Counting the levels of a sum of two powers

In the continuum in three dimensions, H = −∇² + V(r) (ħ = 1, mass ½), with V(r) = r + 0.2√r. For E = 9, 7.5 and 6, limit the number N(ℓ) of levels below E with angular momentum ℓ, and the total Σ(2ℓ + 1)N(ℓ).

Limits and their constants are rounded outwards to the digits shown (lower ones down, upper ones up), before being turned into whole counts. The tables' limits and the percentages come from the printed numbers.

In t = ln r, N(ℓ) counts the levels of −d²/dt² − q below −λ², where λ = ℓ + ½ and q = r²(E − V). At E = 9, q = 9r² − 0.2r^(5/2) − r³, which peaks at r ≈ 5.6 and vanishes at 8.42. As q ≤ 91.79 ≤ 10.5², only ℓ ≤ 9 can count (Hardy). Each nodal interval needs its own share of ∫q₊^p dt, where q₊ = max(q, 0) (Bargmann for p = 1, otherwise Glaser–Martin–Grosse–Thirring):
∫q₊ dt ≈ 103.59, times 1/2, gives N ≤ 51.80/λ
∫q₊² dt ≈ 6418.4, times 3/16, gives N ≤ 1204/λ³
∫q₊⁴ dt ≈ 3.7326×10⁷, times 945/8192, gives N ≤ 4306000/λ⁷
∫√q₊ dt ≈ 16.645, times 2/π, gives N ≤ 10.60, as V is monotonic (Calogero–Cohn)
Solvable wells in t, with y ∝ r^b, give both limits. Morse's c + A(2y − y²) has ⌈(√A − √(λ² − c))/|b| − ½⌉ levels. A negative count means none. Interval arithmetic proves:
(a) Aimed at ℓ = 0, y = (r/5.6)² allows q ≥ 91(2y − y²), so N ≥ ⌈4.269 − λ/2⌉.
(b) Aimed at ℓ = 0, y = (r/5.6)^(3/2) allows q ≤ 93(2y − y²), so N ≤ ⌈5.930 − 2λ/3⌉.
The table has the three integral limits that depend on λ, which are to be rounded down, and the lettered ones, which are to be rounded up. Then come the range that all the limits prove, Calogero and Cohn's included, and the true N from a validated node count.
ℓ | p=1 | p=2 | p=4 | (a) | (b) | proved | N
0 | 103.6 | 9640 | 552000000 | 4.01 | 5.60 | 5–6 | 5
1 | 34.6 | 357 | 253000 | 3.51 | 4.93 | 4–5 | 5
2 | 20.8 | 77.1 | 7060 | 3.01 | 4.27 | 4–5 | 4
3 | 14.8 | 28.1 | 670 | 2.51 | 3.60 | 3–4 | 3
4 | 11.6 | 13.3 | 116 | 2.01 | 2.93 | 3 | 3
5 | 9.42 | 7.24 | 28.3 | 1.51 | 2.27 | 2–3 | 2
6 | 7.97 | 4.39 | 8.79 | 1.01 | 1.60 | 2 | 2
7 | 6.91 | 2.86 | 3.23 | 0.51 | 0.93 | 1 | 1
8 | 6.10 | 1.97 | 1.35 | 0.01 | 0.27 | 1 | 1
9 | 5.46 | 1.41 | 0.62 | −0.49 | −0.40 | 0 | 0
The total, 168, is bracketed by 5 + 12 + 20 + 21 + 27 + 22 + 26 + 15 + 17 = 165 and 6 + 15 + 25 + 28 + 27 + 33 + 26 + 15 + 17 = 192. For ℓ ≤ 9, Bargmann alone allows 979, and all the integrals 426. Numerically, as λ rises from ½, N drops at λ ≈ 1.54, 3.40, 5.20, 6.97 and 8.72. These have Σλ ≈ 25.83 and Σλ³ ≈ 1185, which are 50% and 98% of their Lieb–Thirring limits, 51.80 and 1204.

At E = 7.5, q = 7.5r² − 0.2r^(5/2) − r³, which peaks at r ≈ 4.6 and vanishes at 6.97. As q ≤ 52.3 ≤ 7.5², only ℓ ≤ 6 can count. The integrals are about 59.048, 2084.7, 3936500 and 12.568, so N ≤ 29.53/λ, 390.9/λ³, 454200/λ⁷ and 8.01.
(a) Aimed at ℓ = 0, y = (r/4.6)² allows q ≥ 52(2y − y²), so N ≥ ⌈3.105 − λ/2⌉.
(b) Aimed at ℓ = 0, y = (r/4.6)^(3/2) allows q ≤ 53(2y − y²), so N ≤ ⌈4.354 − 2λ/3⌉.
ℓ | p=1 | p=2 | p=4 | (a) | (b) | proved | N
0 | 59.1 | 3130 | 58200000 | 2.85 | 4.03 | 3–5 | 4
1 | 19.7 | 116 | 26600 | 2.35 | 3.36 | 3–4 | 3
2 | 11.9 | 25.1 | 745 | 1.85 | 2.69 | 2–3 | 3
3 | 8.44 | 9.12 | 70.6 | 1.35 | 2.03 | 2–3 | 2
4 | 6.57 | 4.29 | 12.2 | 0.85 | 1.36 | 1–2 | 2
5 | 5.37 | 2.35 | 2.99 | 0.35 | 0.69 | 1 | 1
6 | 4.55 | 1.43 | 0.93 | −0.15 | 0.03 | 0 | 0
The total, 71, is bracketed by 3 + 9 + 10 + 14 + 9 + 11 = 56 and 5 + 12 + 15 + 21 + 18 + 11 = 82.

At E = 6, q = 6r² − 0.2r^(5/2) − r³, which peaks at r ≈ 3.7 and vanishes at 5.53. As q ≤ 26.23 ≤ 5.5², only ℓ ≤ 4 can count. The integrals are about 29.619, 524.31, 248890 and 8.9029, so N ≤ 14.81/λ, 98.31/λ³, 28720/λ⁷ and 5.67.
(a) Aimed at ℓ = 0, y = (r/3.7)² allows q ≥ 26(2y − y²), so N ≥ ⌈2.049 − λ/2⌉.
(b) Aimed at ℓ = 0, y = (r/3.7)^(3/2) allows q ≤ 27(2y − y²), so N ≤ ⌈2.965 − 2λ/3⌉.
ℓ | p=1 | p=2 | p=4 | (a) | (b) | proved | N
0 | 29.7 | 787 | 3680000 | 1.79 | 2.64 | 2–3 | 3
1 | 9.88 | 29.2 | 1690 | 1.29 | 1.97 | 2 | 2
2 | 5.93 | 6.30 | 47.1 | 0.79 | 1.30 | 1–2 | 1
3 | 4.24 | 2.30 | 4.47 | 0.29 | 0.64 | 1 | 1
4 | 3.30 | 1.08 | 0.77 | −0.21 | −0.03 | 0 | 0
The total, 21, is bracketed by 2 + 6 + 5 + 7 = 20 and 3 + 6 + 10 + 7 = 26.